Band minimum with Rashba spin–orbit coupling, in a hexagonal lattice with plane group p3

A spin-½ particle in the infinite plane has H = p² + 0.5 p₁σy − 0.5 p₂σx + V, where p₁ and p₂ are the components of −i∇ along ∇x and across it (on the side of ∇y), and

V = 0.6 C₁ + 0.8 C₂
C₁ = cos(2x − y) + cos(x − 2y) + cos(x + y)
C₂ = sin(3x − y) − sin(2x − 3y) − sin(x + 2y)

The coordinates are the phases bᵢ·r of the cell's reciprocal basis, so ∇² = ∂x² + ∂x∂y + ∂y², with energies in units of ħ²b₁²/2m. Reciprocal vectors G = (h, j) have integer entries, and |G|² = h² + hj + j². Bound its least energy E₁ over all Bloch vectors.

Bounds are rounded outwards (lower ones down, upper ones up), and squared distances are rounded up. Percentages come from the printed numbers.

Term by term V ≥ −(0.6×3 + 0.8×3) = −4.2, and subdividing the cell proves V ≥ v = −2.49. First bound E₀, the least energy of p² + V, whose eigenfunction is positive and so fully symmetric.

function | t = p² | mean square
f₁ = 1 | 0 | 1
f₂ = sin x − sin y − sin(x − y) | 1 | 3/2
f₃ = cos(2x − y) + cos(x − 2y) + cos(x + y) | 3 | 3/2
f₄ = sin 2x − sin 2y − sin(2x − 2y) | 4 | 3/2
f₅ = sin(3x − y) − sin(2x − 3y) − sin(x + 2y) | 7 | 3/2
f₆ = sin(3x − 2y) − sin(2x + y) − sin(x − 3y) | 7 | 3/2
f₇ = cos 3x + cos 3y + cos(3x − 3y) | 9 | 3/2
f₈ = cos(4x − 2y) + cos(2x − 4y) + cos(2x + 2y) | 12 | 3/2
f₉ = sin(4x − 3y) − sin(3x + y) − sin(x − 4y) | 13 | 3/2
f₁₀ = sin 4x − sin 4y − sin(4x − 4y) | 16 | 3/2
f₁₁ = sin(5x − 2y) − sin(3x − 5y) − sin(2x + 3y) | 19 | 3/2

C₁f₁ = f₃
C₂f₁ = f₅
Vf₁ = 0.6 f₃ + 0.8 f₅
C₁f₃ = (3/2) f₁ + f₃ + f₇ + (1/2) f₈
C₂f₃ = (1/2) f₂ − (1/2) f₄ − (1/2) f₆ + (1/2) f₉ + (1/2) f₁₀ + (1/2) f₁₁
Vf₃ = 0.9 f₁ + 0.4 f₂ + 0.6 f₃ − 0.4 f₄ − 0.4 f₆ + 0.6 f₇ + 0.3 f₈ + 0.4 f₉ + 0.4 f₁₀ + 0.4 f₁₁

Orthogonal to f₁ and f₃, p² + V ≥ t + v ≥ 1 − 2.49 = −1.49. So E = −1.526 is a lower bound if the Schur complement of p² + V − E on f₁ and f₃ is nonnegative. Each other function lowers that by at most the product of its couplings over t + v − E, which leaves [[a, b], [b, c]], with
a = 1.526 − 0.96/6.036 ≥ 1.3669
c = 7.689 − 0.24/0.036 − 0.24/3.036 − 0.24/6.036 − 0.54/8.036 − 0.135/11.036 − 0.24/12.036 − 0.24/15.036 − 0.24/18.036 ≥ 0.7748
b = 0.9
As a > 0 and ac ≥ b², E₀ ≥ −1.526. From above, f₁ + u f₃ has energy (1.8 u + 5.4 u²)/(1 + 1.5 u²), and u = −0.16 gives E₀ ≤ −0.144. More functions give −0.28733 ≤ E₀ ≤ −0.28732.

Without V the least energy is min [p² − 0.5 |p|] = −0.0625, so E₁ ≥ −2.5525. Multiplying the minimizing spinor plane wave by that eigenfunction gives E₁ ≤ E₀ − 0.0625 ≤ −0.3498. Completing squares, H = (p₁ + 0.25σy)² + (p₂ − 0.25σx)² − 0.125 + V. A gauge field, even a matrix one, can't bring the kinetic energy below that of the spinor's modulus, so this diamagnetic inequality gives E₁ ≥ E₀ − 0.125 ≥ −0.4124. Or give a share s of p² to the spin terms and the rest to V, and add the two parts' least energies. These rows include the best of s = 0.1, 0.2, …, 0.9:

s | spin part ≥ | lattice part ≥ | E₁ ≥
0.1 | −0.6250 | −0.3158 | −0.9408
0.3 | −0.2084 | −0.3930 | −0.6014
0.5 | −0.1250 | −0.5185 | −0.6435

V's symmetries, with the spin turned to match, and time reversal leave 1/6 of the zone, a triangle with corners Γ = (0, 0), K′ = (2/3, −1/3) and K = (1/3, 1/3). Keep 218 spinor waves, and use H ≥ p² − 0.5 |p| − 2.49 on the rest, with |p| ≥ |G| − max |k|, in a Schur complement at energy 0.4, to get a lower matrix. Cut the domain into cells, and let μ be the lower matrix's least eigenvalue at k, which is at most the lowest band there. For any point c, μ − |k − c|² is concave in k, so its least value at the corners bounds the whole cell. With rounded entries, eight triangles give E₁ ≥ −0.3769:

corners | μ there | c | squared distance to c | least difference
Γ, (1/6, −1/12), (1/6, 1/6) | −0.3020, −0.3471, −0.3560 | (0.17, 0.06) | 0.0427, 0.0211, 0.0111 | −0.3682
(1/6, −1/12), (1/3, −1/6), (1/6, 1/6) | −0.3471, −0.3560, −0.3560 | (0.25, 0) | 0.0209, 0.0209, 0.0209 | −0.3769
(1/6, 1/6), (1/4, 0), (1/3, 1/12) | −0.3560, −0.3572, −0.3424 | (0.21, 0.08) | 0.0057, 0.0048, 0.0157 | −0.3620
(1/6, 1/6), (1/3, 1/12), K | −0.3560, −0.3424, −0.2796 | (0.2, 0.15) | 0.0009, 0.0134, 0.0759 | −0.3569
(1/4, 0), (1/3, −1/6), (1/3, 1/12) | −0.3572, −0.3560, −0.3424 | (0.33, −0.07) | 0.0057, 0.0091, 0.0241 | −0.3665
(1/3, −1/6), (1/2, 0), (1/3, 1/12) | −0.3560, −0.3038, −0.3424 | (0.33, −0.07) | 0.0091, 0.0457, 0.0241 | −0.3665
(1/3, −1/6), K′, (1/2, 0) | −0.3560, −0.2796, −0.3038 | (0.36, −0.14) | 0.0022, 0.0722, 0.0588 | −0.3626
(1/3, 1/12), (1/2, 0), K | −0.3424, −0.3038, −0.2796 | (1/3, 1/12) | 0, 0.0209, 0.0625 | −0.3424

Ritz's value at (1/4, 0) gives E₁ ≤ −0.357161. The slack is the distance to the best upper bound, as a share of E₀ − E₁ ≈ 0.0698. Now bisect the worst cell repeatedly, each half keeping its parent's bound if that is better. Here the corner values and distances aren't rounded.

method | E₁ ≥ | slack | time
diamagnetic | −0.4124 | 79% | –
sharing, s = 0.3 | −0.6014 | 350% | –
one triangle | −0.3986 | 59% | 47 ms
eight triangles | −0.3768 | 28% | 0.6 s
30 triangles | −0.3589 | 2.5% | 2.4 s
120 triangles | −0.35728 | 0.17% | 9.0 s
500 triangles | −0.357180 | 0.027% | 39 s

So −0.357180 ≤ E₁ ≤ −0.357161. At Γ the band is at least −0.3020, so the minimum isn't there. The spin terms gain between 1.11 and 1.12 times what they do without V. At other couplings:

spin–orbit terms times | E₀ − E₁ | without V | a near-best k
0.5 | [0.0173, 0.0174] | 0.0156 | (0.13, 0)
1 | [0.0698, 0.0699] | 0.0625 | (0.25, 0)
1.5 | [0.1589, 0.1591] | 0.1406 | (0.44, −0.19)